Bounds on the charge dispersion of a superconducting island with Josephson energy −10 cos φ + 0.6 cos 3φ − cos 4φ − 0.4 cos 6φ

A superconducting island has H = 4(n − g)² + V in units of its charging energy e²/2C, with V = −10 cos φ + 0.6 cos 3φ − cos 4φ − 0.4 cos 6φ. The phase φ has period 2π, and n = −i d/dφ counts Cooper pairs, with no cut-off. The offset charge is g. V has a local minimum of −10.8 at φ = 0; a local minimum of 8.00 at φ = π; local maxima of 9.56 at φ ≈ ±2.61. Bound the charge dispersion, Δ, which is the ground energy at g = ½ minus that at g = 0.

Bounds, including derived ones, are rounded outwards (lower ones down, upper ones up). The relative width of Δ's interval comes from the printed numbers.

Gauging g away makes ψ periodic at g = 0 and antiperiodic at g = ½. Let E₀ be the lowest periodic level, and E₊ and E₋ the lowest even and odd antiperiodic ones, so that Δ = min(E₊, E₋) − E₀. In z = cos φ, V = −12.8z⁶ + 11.2z⁴ + 2.4z³ + 0.8z² − 11.8z − 0.6. Each of these states has the sign of a known function G, so μₜ = ∫zᵗ Gψ dφ are moments of a positive measure (Handy and Bessis). Write (H − E)Gh = GR, with primes for d/dz. Then ∫GRψ = 0 for h = zᵗ is their recursion, and their Hankel minors are nonnegative.
For E₀, with G = 1 and μ₀ = 1:
  R = (4z² − 4)h″ + 4zh′ + (−12.8z⁶ + 11.2z⁴ + 2.4z³ + 0.8z² − 11.8z − 0.6 − E)h
  −12.8μₜ₊₆ + 11.2μₜ₊₄ + 2.4μₜ₊₃ + 0.8μₜ₊₂ − 11.8μₜ₊₁ + [0.2(20t² − 3) − E]μₜ − 4t(t − 1)μₜ₋₂ = 0
  μ₆ = (−3 − 5E − 59μ₁ + 4μ₂ + 12μ₃ + 56μ₄)/64
  μ₇ = (17μ₁ − 5Eμ₁ − 59μ₂ + 4μ₃ + 12μ₄ + 56μ₅)/64
  μ₈ = (−341 − 35E − 413μ₁ + 644μ₂ − 40Eμ₂ − 388μ₃ + 424μ₄ + 96μ₅)/512
  μ₄μ₆ − μ₅² = (−3μ₄ − 5Eμ₄ − 59μ₁μ₄ + 4μ₂μ₄ + 12μ₃μ₄ + 56μ₄² − 64μ₅²)/64 ≥ 0
For E₊, with G = cos(φ/2) and μ₀ = 1:
  R = (4z² − 4)h″ + (8z − 4)h′ + (−12.8z⁶ + 11.2z⁴ + 2.4z³ + 0.8z² − 11.8z + 0.4 − E)h
  −12.8μₜ₊₆ + 11.2μₜ₊₄ + 2.4μₜ₊₃ + 0.8μₜ₊₂ − 11.8μₜ₊₁ + [0.4(10t² + 10t + 1) − E]μₜ − 4tμₜ₋₁ − 4t(t − 1)μₜ₋₂ = 0
  μ₆ = (2 − 5E − 59μ₁ + 4μ₂ + 12μ₃ + 56μ₄)/64
  μ₇ = (−20 + 42μ₁ − 5Eμ₁ − 59μ₂ + 4μ₃ + 12μ₄ + 56μ₅)/64
  μ₈ = (−306 − 35E − 733μ₁ + 1004μ₂ − 40Eμ₂ − 388μ₃ + 424μ₄ + 96μ₅)/512
  μ₄μ₆ − μ₅² = (2μ₄ − 5Eμ₄ − 59μ₁μ₄ + 4μ₂μ₄ + 12μ₃μ₄ + 56μ₄² − 64μ₅²)/64 ≥ 0
For E₋, with G = sin(φ/2) and μ₀ = 1:
  R = (4z² − 4)h″ + (8z + 4)h′ + (−12.8z⁶ + 11.2z⁴ + 2.4z³ + 0.8z² − 11.8z + 0.4 − E)h
  −12.8μₜ₊₆ + 11.2μₜ₊₄ + 2.4μₜ₊₃ + 0.8μₜ₊₂ − 11.8μₜ₊₁ + [0.4(10t² + 10t + 1) − E]μₜ + 4tμₜ₋₁ − 4t(t − 1)μₜ₋₂ = 0
  μ₆ = (2 − 5E − 59μ₁ + 4μ₂ + 12μ₃ + 56μ₄)/64
  μ₇ = (20 + 42μ₁ − 5Eμ₁ − 59μ₂ + 4μ₃ + 12μ₄ + 56μ₅)/64
  μ₈ = (−306 − 35E − 93μ₁ + 1004μ₂ − 40Eμ₂ − 388μ₃ + 424μ₄ + 96μ₅)/512
  μ₄μ₆ − μ₅² = (2μ₄ − 5Eμ₄ − 59μ₁μ₄ + 4μ₂μ₄ + 12μ₃μ₄ + 56μ₄² − 64μ₅²)/64 ≥ 0

An h with R > 0 contradicts this, and so excludes E. For G = 1 and E = −4,
  h = −z² − 3z − 2
  h′ = −2z − 3
  h″ = −2
  R = 12.8z⁸ + 38.4z⁷ + 14.4z⁶ − 36z⁵ − 30.4z⁴ + 4.6z³ + 14.4z² + 1.4z + 1.2
R is positive for −1 < z < 1, with minimum 1.2 at z ≈ −0.0503. Here h < 0, so the local energy E + R/h is below E, and E₀ < −4.
For G = cos(φ/2) and E = −7,
  h = z² + 2z + 2.5
  h′ = 2z + 2
  h″ = 2
  R = −12.8z⁸ − 25.6z⁷ − 20.8z⁶ + 24.8z⁵ + 33.6z⁴ − 4.2z³ + 9.8z² − 6.7z + 2.5
R is positive for −1 < z < 1. As h > 0 too, the local energy E + R/h exceeds E, and E₊ > −7 (Barta).
The table has the best bounds found as more moments are used, each with an exactly checked h. Diagonalization guides the search for E.

moments up to | E₀ | E₊ | E₋ | Δ | seconds
z⁶ | [−10.9, 9.7] | [−9.9, 10.7] | [−9.9, 10.7] | ≤ 21.6 | 0.09
z⁸ | [−7.1, −4.7] | [−6.8, −4.7] | [0.2, 2.07] | ≤ 2.4 | 0.1
z¹⁰ | [−6.5, −5.0] | [−6.23, −5.1] | [1.2, 2.03] | ≤ 1.4 | 0.1
z¹² | [−5.89, −5.62] | [−5.81, −5.67] | [1.56, 1.93] | ≤ 0.22 | 0.1
z¹⁶ | [−5.7626, −5.7598] | [−5.7518, −5.7501] | [1.7703, 1.7718] | [0.0080, 0.0125] | 0.2
z²⁰ | [−5.7612230, −5.7612130] | [−5.7509456, −5.7509402] | [1.7711708, 1.7711731] | [0.0102674, 0.0102828] | 0.4

The last interval for Δ has a width of 0.0015 times its midpoint. At g = ½ the ground state is even about φ = 0 in this gauge, and the first excitation energy lies in [7.5221110, 7.5221187].

The same method gives Δ as the capacitance is scaled, with V and the unit of energy kept.

factor | Δ
0.5 | [0.1551480, 0.1551515]
1 | [0.0102674, 0.0102828]
2 | [0.00022555, 0.00022571]
3 | [0.0000120621, 0.0000120688]